Bounds on ground-state correlations in the Hubbard model on a two-dimensional net with 10-rings and three sites per cell at n = 1/2

Spin-½ electrons move on an infinite two-dimensional lattice with sites A, B and C in each cell. Each cell's bonds, with the far end's cell offset in brackets, are of three types:
  α: A–C
  β: B–C, C–B(0,1)
  γ: A–A(1,1)
Coordination numbers are 3 for A and C, and 2 for B.

  H = −Σ_bonds t T_ij + Σ_sites U d_i,

with T_ij = Σ_σ (c†_iσ c_jσ + h.c.), n_i = n_i↑ + n_i↓ and d_i = n_i↑ n_i↓. Here t = 1 and U = 12. There are n = 1/2 electrons per site, or 3/2 per cell, and e is the ground-state energy per site. What can be proved about ⟨d(C00)⟩ and ⟨n(A00)⟩ and about other local means, in any ground state averaged over the translations and point symmetries of H? Sites are named by position, so B10 is site B of cell (1,0).

Bounds and proved ranges are rounded outwards (lower ends down, upper ends up), and a tiny safety margin can shift even round values. Percentages and ratios come from the printed numbers.

Averaging also over spin rotations changes none of the means bounded here. The state's expectation values (moments) have the given density, and obey four more kinds of constraint. Minimizing and maximizing a mean over all symmetric moments that do so is a semidefinite program, whose dual certifies the range.

Positivity: ⟨O†O⟩ ≥ 0 for every O on one bond, and for all linear combinations of the following. Operators are taken from windows: those of radius 0 and 1, counted in bonds, around the sites A00 B00 C00 A11 B11 C11 hold 6 and 12 sites. The largest supplies c_i; b_i. That of radius 0 supplies S_i; {n_i, n_i²}; c_i c_i; c†_i c_j; c_i c_j; ñ_i c_j; S_i c_j; c†_i c_j c_j; S_i S_j. Here a pair i, j is a bond; ñ_i = n_i − 1; b_iσ = (2n_i,−σ − 1)c_iσ; S is the spin. Adjoints and all spin components are included. Positivity is also imposed for all O on the sites A00 B00 C00, A00 C00 A11, B00 C00 B01, C00 B01 C01 and A00 A11 A22. These involve 781 moments and give e ≥ −0.919.

Energy: a ground state lies below every trial state. Uncorrelated sites, filled at random so as to minimize just the on-site terms, have energy 0. A Hartree–Fock state (local spins up to 0.25, a net spin of 0.25 per site) gives e ≤ −0.714. Separate strips holding 11/12 of the bonds, in matrix-product states of bond dimension 120, give e ≤ −0.747. So the moments' energy is held below −0.747.

Stationarity: ⟨[H, O]⟩ = 0 for every number-conserving O. A search among O of low degree gave 22 independent equations with no new moments, raising the bound to −0.918. Of six simple examples, the three most violated without stationarity follow. We write P_ij = c†_i↑ c†_i↓ c_j↓ c_j↑ + h.c., X_ij = Σ_σ (c†_iσ c_jσ + h.c.) n_i,−σ, Y_ij = Σ_σ (c†_iσ c_jσ + h.c.)(n_i,−σ − n_j,−σ)², S_ij = ½ c†_i σ c_j + h.c. (σ being the Pauli matrices) and R_kij = c†_k↑ c†_k↓ (c_i↓ c_j↑ + c_j↓ c_i↑) + h.c.
O = Σ_σ n_i,−σ c†_iσ c_jσ − h.c., with i = C01, j = B01, gives after merging equivalent terms
  4⟨d(C01)⟩ − ⟨n(B01) n(C01)⟩ + 4⟨S(B01)·S(C01)⟩ + 2⟨P(B01,C01)⟩ − 6⟨X(B01,C01)⟩ + 6⟨X(C01,B01)⟩ + 6⟨Y(B01,C01)⟩ + ⟨X(C00,C01)⟩ − 0.5⟨n(C01) T(A01,B01)⟩ + 2⟨S(C01)·S(A01,B01)⟩ + ⟨R(C01,A01,B01)⟩ − 0.5⟨n(C01) T(B01,B02)⟩ + 2⟨S(C01)·S(B01,B02)⟩ + ⟨R(C01,B01,B02)⟩ = 0.
Without stationarity, the moments found at the lowest and highest ⟨d(C00)⟩ make it −0.47 and 2.61.
O = Σ_σ c†_iσ c_jσ − h.c., with i = C01, j = B01, gives after merging equivalent terms
  −2⟨n(B01)⟩ + 2⟨n(C01)⟩ − ⟨T(A01,B01)⟩ − 12⟨X(B01,C01)⟩ + 12⟨X(C01,B01)⟩ − ⟨T(B01,B02)⟩ + ⟨T(C00,C01)⟩ = 0.
Without stationarity, the moments found at the lowest and highest ⟨d(C00)⟩ make it −0.51 and 2.57.
O = Σ_σ n_i,−σ c†_iσ c_jσ − h.c., with i = C00, j = A00, gives after merging equivalent terms
  4⟨d(C00)⟩ − ⟨n(A00) n(C00)⟩ + 4⟨S(A00)·S(C00)⟩ + 2⟨P(A00,C00)⟩ − 6⟨X(A00,C00)⟩ + 6⟨X(C00,A00)⟩ + 6⟨Y(A00,C00)⟩ + 2⟨X(C00,A11)⟩ − ⟨n(C00) T(A00,B00)⟩ + 4⟨S(C00)·S(A00,B00)⟩ + 2⟨R(C00,A00,B00)⟩ = 0.
Without stationarity, the moments found at the lowest and highest ⟨d(C00)⟩ make it −0.64 and 2.33.

Stability: the state is a ground state of H − μN for some chemical potential μ, so ⟨O†[H − μN, O]⟩ ≥ 0. This is imposed for linear combinations of one-site operators from the window of radius 0. Since μ is unknown, they have to conserve N. For Hermitian O it is the sum rule ⟨[O, [H, O]]⟩ ≥ 0:
  O = d(C00) gives ⟨X(C00,A00)⟩ + 2⟨X(C00,B00)⟩ ≥ 0;
  O = n(C00) gives ⟨T(A00,C00)⟩ + 2⟨T(B00,C00)⟩ ≥ 0.

The table has the proved ranges as constraints are added, and then as some are weakened again.
constraints | ⟨d(C00)⟩ | ⟨n(A00)⟩ | seconds
single bonds and energy | 0.0000 to 0.1313 | 0.068 to 1.008 | 0.1
positivity and energy | 0.0000 to 0.0693 | 0.170 to 0.859 | 3
+ stationarity | 0.0000 to 0.0425 | 0.257 to 0.767 | 3
+ stability | 0.0000 to 0.0425 | 0.257 to 0.767 | 3
all four, with the mean-field ceiling −0.714 | 0.0000 to 0.0491 | 0.229 to 0.791 | 3
no energy ceiling | 0.0000 to 0.5043 | 0.007 to 1.381 | 3
no energy ceiling and no stability | 0.0000 to 0.7032 | 0.000 to 1.485 | 3
For ⟨d(C00)⟩, stationarity narrows the range by 39%. With no ceiling it is 12 times as wide, and there stability cuts 28% of the range. For ⟨n(A00)⟩, stationarity narrows the range by 26%. With no ceiling it is 2.7 times as wide, and there stability cuts 7.5% of the range.

With all constraints, the proved ranges are these, beside uncertified values.
mean | bonds apart | proved range | best trial state | mean field
⟨n(A00)⟩ | 0 | 0.257 to 0.767 | 0.499 | 0.500
⟨n(C00)⟩ | 0 | 0.306 to 0.780 | 0.539 | 0.500
⟨n(B00)⟩ | 0 | 0.218 to 0.734 | 0.462 | 0.500
⟨d(C00)⟩ | 0 | 0.0000 to 0.0425 | 0.0076 | 0.0000
⟨d(A00)⟩ | 0 | 0.000 to 0.048 | 0.005 | 0.000
⟨d(B00)⟩ | 0 | 0.000 to 0.041 | 0.003 | 0.000
⟨T(A00,A11)⟩ | 1 | 0.078 to 0.903 | 0.442 | 0.539
⟨T(A00,C00)⟩ | 1 | −0.055 to 0.986 | 0.707 | 0.441
⟨T(B00,C00)⟩ | 1 | 0.429 to 0.877 | 0.637 | 0.582
⟨S(A00)·S(C00)⟩ | 1 | −0.317 to 0.102 | −0.095 | 0.050
⟨S(A00)·S(A11)⟩ | 1 | −0.323 to 0.123 | −0.040 | 0.044
⟨S(B00)·S(C00)⟩ | 1 | −0.217 to 0.072 | −0.060 | 0.041
⟨n(A00) n(C00)⟩ | 1 | 0.015 to 0.459 | 0.200 | 0.201
⟨n(A00) n(A11)⟩ | 1 | 0.000 to 0.588 | 0.203 | 0.177
⟨n(B00) n(C00)⟩ | 1 | 0.005 to 0.340 | 0.187 | 0.165
⟨n(A00) n(C11)⟩ | 2 | 0.011 to 0.530 | 0.264 | 0.250

The sign of the spin correlation is left open for ⟨S(A00)·S(C00)⟩, ⟨S(A00)·S(A11)⟩ and ⟨S(B00)·S(C00)⟩. The ranges exclude none of the mean-field values. The energy itself is known to 23% of the 0.747 gained over the uncorrelated sites: −0.918 ≤ e ≤ −0.747.